From DQ towards DQG, one inequality at a time: H₂SiCHCHSiH₂ with its H1–Si1–C1–C2 dihedral at 110°, (4e, 4o)

The model geometry is planar C2h, with these bond lengths in Å: Si1–C1, Si2–C2 1.77; C1–C2 1.42; Si1–H1, Si2–H6 1.45; Si1–H2, Si2–H5 1.45; C1–H3, C2–H4 1.08. Angles: C2–C1–Si1 126°, H3–C1–Si1 118°, H1–Si1–C1 122°, H2–Si1–C1 124°. Dihedrals: Si2–C2–C1–Si1 180°, C2–C1–Si1–H1 180°. From there the two halves turn rigidly about Si1–C1, until the dihedral H1–Si1–C1–C2 is 110°. H is the Coulomb Hamiltonian of 4 electrons in the 4 natural orbitals of a singlet CASSCF/6-31G solution, with 21 inner orbitals kept full. This finite model is defined by its integrals in double precision, and its lower bounds say nothing about the continuum.

Orbitals (main atomic weights):
1: π(C1–C2, Si2–C2); C2 2p 48%, C1 2p 36%
2: nonbonding; Si1 3p 46%, Si2 3p 35%
3: nonbonding; Si1 3p 48%, Si2 3p 35%
4: π*(C1–C2, Si2–C2); C2 2p 49%, C1 2p 32%

The determinant Φ with occupations |2200⟩ lies at −656.7555 hartree. E is H's lowest singlet eigenvalue, in millihartree (mEh) from there, and −E will be called the correlation energy. Starting from the DQ lower bound, how much does each short violated inequality of type G buy?

Energy bounds are rounded outwards (lower ones down, upper ones up). The gaps and percentages that follow come from the printed numbers.

⟨H⟩ is linear in the one- and two-electron density matrices (the moments), so its minimum under conditions that every state obeys is a lower bound, here certified in interval arithmetic. The minimizing moments are called the optimum. With annihilators a, occupations n = a†a and their total N, ⟨B†B⟩ ≥ 0 for any linear combination B of monomials aa (D), a†a† (Q) or a†a (G). The moments are spin-invariant, and obey the sum rules ⟨X(N − 4)⟩ = ⟨XS_z⟩ = 0 for X = 1 or a†a.

Full CI (20 singlet functions) gives a state Ψ with the leading weights |2200⟩ 0.637, |2020⟩ 0.282, |1111⟩ 0.048, |0202⟩ 0.020, |0022⟩ 0.0094, |0121⟩ 0.0011 and occupations 1.889, 1.366, 0.635, 0.111. Ψ proves E ≤ −89.00 and is numerically exact, so a lower bound's gap to that is its own slack. DQ gives E ≥ −146.3, a gap of 64% of the correlation energy, and DQG gives E ≥ −91.53 (2.8%, in 0.02 s). Each step below finds a few monomials that expose a violation in the last optimum, imposes the condition on all their combinations (a small block of its matrix), and minimizes again. Progress is given as a share of the way from DQ to DQG. Moments are uncertified, and those of the DQ optimum include the occupations 1.526, 1.036, 0.964, 0.474.

Step 1. The optimum violates G on orbitals 1 [π(C1–C2, Si2–C2)], 2, 3 [nonbonding] and 4 [π*(C1–C2, Si2–C2)]. Take B₁ = a†₂↓a₁↓, B₂ = a†₁↑a₂↑ and B₃ = a†₃↓a₄↓.
rounded mean of | Ψ | DQ
B₁†B₁ = n₁↓(1−n₂↓) = n₁↓ − n₁↓n₂↓ | 0.302 | 0.348
B₂†B₂ = (1−n₁↑)n₂↑ = n₂↑ − n₁↑n₂↑ | 0.041 | 0.104
B₃†B₃ = (1−n₃↓)n₄↓ = n₄↓ − n₃↓n₄↓ | 0.040 | 0.103
B₁†B₂ = a†₁↓a₂↓a†₁↑a₂↑ = a†₁↑a†₁↓a₂↓a₂↑ | 0.002 | −0.105
B₁†B₃ = a†₁↓a₂↓a†₃↓a₄↓ = a†₁↓a†₃↓a₄↓a₂↓ | 0.039 | 0.175
B₂†B₃ = a†₂↑a₁↑a†₃↓a₄↓ = a†₂↑a†₃↓a₄↓a₁↑ | 0.001 | 0.059
For B = B₁ + B₂ − B₃, the last column gives ⟨B†B⟩ = 0.348 + 0.104 + 0.103 − 2×0.105 − 2×0.175 − 2×0.059 = −0.123, against 0.307 in Ψ. Then E ≥ −143.6, up by 2.7, and 4.9% of the way.

Step 2. The optimum violates G on orbitals 1 [π(C1–C2, Si2–C2)], 2, 3 [nonbonding] and 4 [π*(C1–C2, Si2–C2)]. Take B₁ = a†₃↓a₂↓, B₂ = a†₂↑a₃↑ and B₃ = a†₁↑a₄↑.
rounded mean of | Ψ | after step 1
B₁†B₁ = n₂↓(1−n₃↓) = n₂↓ − n₂↓n₃↓ | 0.666 | 0.532
B₂†B₂ = (1−n₂↑)n₃↑ = n₃↑ − n₂↑n₃↑ | 0.300 | 0.440
B₃†B₃ = (1−n₁↑)n₄↑ = n₄↑ − n₁↑n₄↑ | 0.039 | 0.177
B₁†B₂ = a†₂↓a₃↓a†₂↑a₃↑ = a†₂↑a†₂↓a₃↓a₃↑ | −0.438 | −0.339
B₁†B₃ = a†₂↓a₃↓a†₁↑a₄↑ = −a†₁↑a†₂↓a₄↑a₃↓ | 0.053 | −0.140
B₂†B₃ = a†₃↑a₂↑a†₁↑a₄↑ = −a†₁↑a†₃↑a₄↑a₂↑ | −0.039 | −0.168
For B = B₁ + B₂ + B₃, the last column gives ⟨B†B⟩ = 0.532 + 0.440 + 0.177 − 2×0.339 − 2×0.140 − 2×0.168 = −0.145, against 0.157 in Ψ. Then E ≥ −142.4, up by 1.2, and 7.1% of the way.

Step 3. The optimum violates G on orbitals 1 [π(C1–C2, Si2–C2)], 2, 3 [nonbonding] and 4 [π*(C1–C2, Si2–C2)]. Take B₁ = a†₄↓a₁↓, B₂ = a†₂↓a₃↓ and B₃ = a†₁↑a₂↑.
rounded mean of | Ψ | after step 2
B₁†B₁ = n₁↓(1−n₄↓) = n₁↓ − n₁↓n₄↓ | 0.928 | 0.784
B₂†B₂ = (1−n₂↓)n₃↓ = n₃↓ − n₂↓n₃↓ | 0.300 | 0.432
B₃†B₃ = (1−n₁↑)n₂↑ = n₂↑ − n₁↑n₂↑ | 0.041 | 0.084
B₁†B₂ = a†₁↓a₄↓a†₂↓a₃↓ = −a†₁↓a†₂↓a₄↓a₃↓ | −0.061 | −0.234
B₁†B₃ = a†₁↓a₄↓a†₁↑a₂↑ = a†₁↑a†₁↓a₄↓a₂↑ | −0.013 | −0.158
B₂†B₃ = a†₃↓a₂↓a†₁↑a₂↑ = a†₁↑a†₃↓a₂↓a₂↑ | −0.006 | −0.170
For B = B₁ + B₂ + 2B₃, the last column gives ⟨B†B⟩ = 0.784 + 0.432 + 4×0.084 − 2×0.234 − 4×0.158 − 4×0.170 = −0.228, against 1.194 in Ψ. Then E ≥ −140.9, up by 1.5, and 9.9% of the way.

Step 4. The optimum violates G on orbitals 1 [π(C1–C2, Si2–C2)], 2, 3 [nonbonding] and 4 [π*(C1–C2, Si2–C2)]. Take B₁ = a†₃↑a₁↓, B₂ = a†₁↑a₃↓ and B₃ = a†₂↑a₄↓.
rounded mean of | Ψ | after step 3
B₁†B₁ = n₁↓(1−n₃↑) = n₁↓ − n₁↓n₃↑ | 0.641 | 0.351
B₂†B₂ = (1−n₁↑)n₃↓ = n₃↓ − n₁↑n₃↓ | 0.014 | 0.030
B₃†B₃ = (1−n₂↑)n₄↓ = n₄↓ − n₂↑n₄↓ | 0.014 | 0.023
B₁†B₂ = a†₁↓a₃↑a†₁↑a₃↓ = −a†₁↑a†₁↓a₃↓a₃↑ | 0.002 | 0.118
B₁†B₃ = a†₁↓a₃↑a†₂↑a₄↓ = a†₁↓a†₂↑a₄↓a₃↑ | −0.053 | 0.099
B₂†B₃ = a†₃↓a₁↑a†₂↑a₄↓ = −a†₂↑a†₃↓a₄↓a₁↑ | −0.001 | −0.028
For B = B₁ − 2B₂ − 2B₃, the last column gives ⟨B†B⟩ = 0.351 + 4×0.030 + 4×0.023 − 4×0.118 − 4×0.099 − 8×0.028 = −0.529, against 0.949 in Ψ. Then E ≥ −139.8, up by 1.1, and 12% of the way.

Step 5. The optimum violates G on orbitals 1 [π(C1–C2, Si2–C2)], 2, 3 [nonbonding] and 4 [π*(C1–C2, Si2–C2)]. Take B₁ = a†₃↑a₂↑, B₂ = a†₂↓a₃↓ and B₃ = a†₁↑a₄↑.
rounded mean of | Ψ | after step 4
B₁†B₁ = n₂↑(1−n₃↑) = n₂↑ − n₂↑n₃↑ | 0.666 | 0.564
B₂†B₂ = (1−n₂↓)n₃↓ = n₃↓ − n₂↓n₃↓ | 0.300 | 0.420
B₃†B₃ = (1−n₁↑)n₄↑ = n₄↑ − n₁↑n₄↑ | 0.039 | 0.179
B₁†B₂ = a†₂↑a₃↑a†₂↓a₃↓ = a†₂↑a†₂↓a₃↓a₃↑ | −0.438 | −0.298
B₁†B₃ = a†₂↑a₃↑a†₁↑a₄↑ = −a†₁↑a†₂↑a₄↑a₃↑ | −0.061 | −0.205
B₂†B₃ = a†₃↓a₂↓a†₁↑a₄↑ = −a†₁↑a†₃↓a₄↑a₂↓ | 0.046 | −0.121
For B = B₁ + B₂ + B₃, the last column gives ⟨B†B⟩ = 0.564 + 0.420 + 0.179 − 2×0.298 − 2×0.205 − 2×0.121 = −0.085, against 0.099 in Ψ. Then E ≥ −138.3, up by 1.5, and 15% of the way.

Step 6. The optimum violates G on orbitals 1 [π(C1–C2, Si2–C2)], 2, 3 [nonbonding] and 4 [π*(C1–C2, Si2–C2)]. Take B₁ = a†₂↓a₃↓, B₂ = a†₄↑a₃↑ and B₃ = a†₁↑a₂↑.
rounded mean of | Ψ | after step 5
B₁†B₁ = (1−n₂↓)n₃↓ = n₃↓ − n₂↓n₃↓ | 0.300 | 0.447
B₂†B₂ = n₃↑(1−n₄↑) = n₃↑ − n₃↑n₄↑ | 0.302 | 0.369
B₃†B₃ = (1−n₁↑)n₂↑ = n₂↑ − n₁↑n₂↑ | 0.041 | 0.109
B₁†B₂ = a†₃↓a₂↓a†₄↑a₃↑ = a†₃↓a†₄↑a₃↑a₂↓ | −0.001 | 0.003
B₁†B₃ = a†₃↓a₂↓a†₁↑a₂↑ = a†₁↑a†₃↓a₂↓a₂↑ | −0.006 | −0.163
B₂†B₃ = a†₃↑a₄↑a†₁↑a₂↑ = a†₁↑a†₃↑a₄↑a₂↑ | 0.039 | 0.189
For B = B₁ − B₂ + 2B₃, the last column gives ⟨B†B⟩ = 0.447 + 0.369 + 4×0.109 − 2×0.003 − 4×0.163 − 4×0.189 = −0.162, against 0.588 in Ψ. Then E ≥ −136.3, up by 2.0, and 18% of the way.

Step 7. The optimum violates G on orbitals 1 [π(C1–C2, Si2–C2)], 2, 3 [nonbonding] and 4 [π*(C1–C2, Si2–C2)]. Take B₁ = a†₄↓a₂↓, B₂ = a†₁↑a₂↑ and B₃ = a†₁↓a₃↓.
rounded mean of | Ψ | after step 6
B₁†B₁ = n₂↓(1−n₄↓) = n₂↓ − n₂↓n₄↓ | 0.659 | 0.455
B₂†B₂ = (1−n₁↑)n₂↑ = n₂↑ − n₁↑n₂↑ | 0.041 | 0.112
B₃†B₃ = (1−n₁↓)n₃↓ = n₃↓ − n₁↓n₃↓ | 0.032 | 0.100
B₁†B₂ = a†₂↓a₄↓a†₁↑a₂↑ = a†₁↑a†₂↓a₄↓a₂↑ | 0.000 | 0.034
B₁†B₃ = a†₂↓a₄↓a†₁↓a₃↓ = a†₁↓a†₂↓a₄↓a₃↓ | 0.061 | 0.200
B₂†B₃ = a†₂↑a₁↑a†₁↓a₃↓ = −a†₁↓a†₂↑a₃↓a₁↑ | 0.000 | −0.051
For B = B₁ − B₂ − 2B₃, the last column gives ⟨B†B⟩ = 0.455 + 0.112 + 4×0.100 − 2×0.034 − 4×0.200 − 4×0.051 = −0.105, against 0.584 in Ψ. Then E ≥ −135.7, up by 0.6, and 19% of the way.

Step 8. The optimum violates G on orbitals 1 [π(C1–C2, Si2–C2)], 2, 3 [nonbonding] and 4 [π*(C1–C2, Si2–C2)]. Take B₁ = a†₃↑a₁↑, B₂ = a†₃↓a₄↓ and B₃ = a†₂↑a₄↑.
rounded mean of | Ψ | after step 7
B₁†B₁ = n₁↑(1−n₃↑) = n₁↑ − n₁↑n₃↑ | 0.659 | 0.441
B₂†B₂ = (1−n₃↓)n₄↓ = n₄↓ − n₃↓n₄↓ | 0.040 | 0.118
B₃†B₃ = (1−n₂↑)n₄↑ = n₄↑ − n₂↑n₄↑ | 0.031 | 0.093
B₁†B₂ = a†₁↑a₃↑a†₃↓a₄↓ = a†₁↑a†₃↓a₄↓a₃↑ | 0.000 | 0.042
B₁†B₃ = a†₁↑a₃↑a†₂↑a₄↑ = a†₁↑a†₂↑a₄↑a₃↑ | 0.061 | 0.186
B₂†B₃ = a†₄↓a₃↓a†₂↑a₄↑ = −a†₂↑a†₄↓a₄↑a₃↓ | 0.000 | −0.044
For B = B₁ − B₂ − 2B₃, the last column gives ⟨B†B⟩ = 0.441 + 0.118 + 4×0.093 − 2×0.042 − 4×0.186 − 4×0.044 = −0.073, against 0.579 in Ψ. Then E ≥ −135.4, up by 0.3, and 20% of the way.

Step 9. The optimum violates G on orbitals 1 [π(C1–C2, Si2–C2)], 2, 3 [nonbonding] and 4 [π*(C1–C2, Si2–C2)]. Take B₁ = a†₂↓a₃↓, B₂ = a†₂↑a₁↑ and B₃ = a†₃↑a₄↑.
rounded mean of | Ψ | after step 8
B₁†B₁ = (1−n₂↓)n₃↓ = n₃↓ − n₂↓n₃↓ | 0.300 | 0.439
B₂†B₂ = n₁↑(1−n₂↑) = n₁↑ − n₁↑n₂↑ | 0.302 | 0.374
B₃†B₃ = (1−n₃↑)n₄↑ = n₄↑ − n₃↑n₄↑ | 0.040 | 0.119
B₁†B₂ = a†₃↓a₂↓a†₂↑a₁↑ = a†₂↑a†₃↓a₂↓a₁↑ | 0.002 | −0.025
B₁†B₃ = a†₃↓a₂↓a†₃↑a₄↑ = −a†₃↑a†₃↓a₄↑a₂↓ | 0.006 | 0.156
B₂†B₃ = a†₁↑a₂↑a†₃↑a₄↑ = a†₁↑a†₃↑a₄↑a₂↑ | 0.039 | 0.169
For B = B₁ + B₂ − 2B₃, the last column gives ⟨B†B⟩ = 0.439 + 0.374 + 4×0.119 − 2×0.025 − 4×0.156 − 4×0.169 = −0.061, against 0.586 in Ψ. Then E ≥ −135.1, up by 0.3, and 20% of the way.

Step 10. The optimum violates G on orbitals 1 [π(C1–C2, Si2–C2)], 2, 3 [nonbonding] and 4 [π*(C1–C2, Si2–C2)]. Take B₁ = a†₄↑a₂↓, B₂ = a†₂↑a₄↓ and B₃ = a†₁↑a₃↓.
rounded mean of | Ψ | after step 9
B₁†B₁ = n₂↓(1−n₄↑) = n₂↓ − n₂↓n₄↑ | 0.6412 | 0.3929
B₂†B₂ = (1−n₂↑)n₄↓ = n₄↓ − n₂↑n₄↓ | 0.0136 | 0.0588
B₃†B₃ = (1−n₁↑)n₃↓ = n₃↓ − n₁↑n₃↓ | 0.0141 | 0.0572
B₁†B₂ = a†₂↓a₄↑a†₂↑a₄↓ = −a†₂↑a†₂↓a₄↓a₄↑ | 0.0072 | 0.0351
B₁†B₃ = a†₂↓a₄↑a†₁↑a₃↓ = a†₁↑a†₂↓a₄↑a₃↓ | −0.0525 | 0.1029
B₂†B₃ = a†₄↓a₂↑a†₁↑a₃↓ = −a†₁↑a†₄↓a₃↓a₂↑ | −0.0007 | −0.0345
For B = B₁ − 2B₂ − 3B₃, the last column gives ⟨B†B⟩ = 0.3929 + 4×0.0588 + 9×0.0572 − 4×0.0351 − 6×0.1029 − 12×0.0345 = −0.0289, against 1.1003 in Ψ. Then E ≥ −135.1, with no visible gain.

Some later steps, taken in the same way:
step | type | the block's lowest eigenvalue | E ≥ | of the way | gap over −E
11 | G | −0.0021 | −135.1 | 20% | 52%

At step 10, withdrawing the block of step 1, 2, 3, 4, 5, 6, 7, 8, 9 or 10 would cost 1.0, 2.6, under 0.1, 0.2, 1.3, 1.2, 1.0, 0.4, 0.3 or under 0.1 mEh. After step 11 the search finds nothing more to add. After step 11, the whole matrix still has an eigenvalue of −0.63 in G.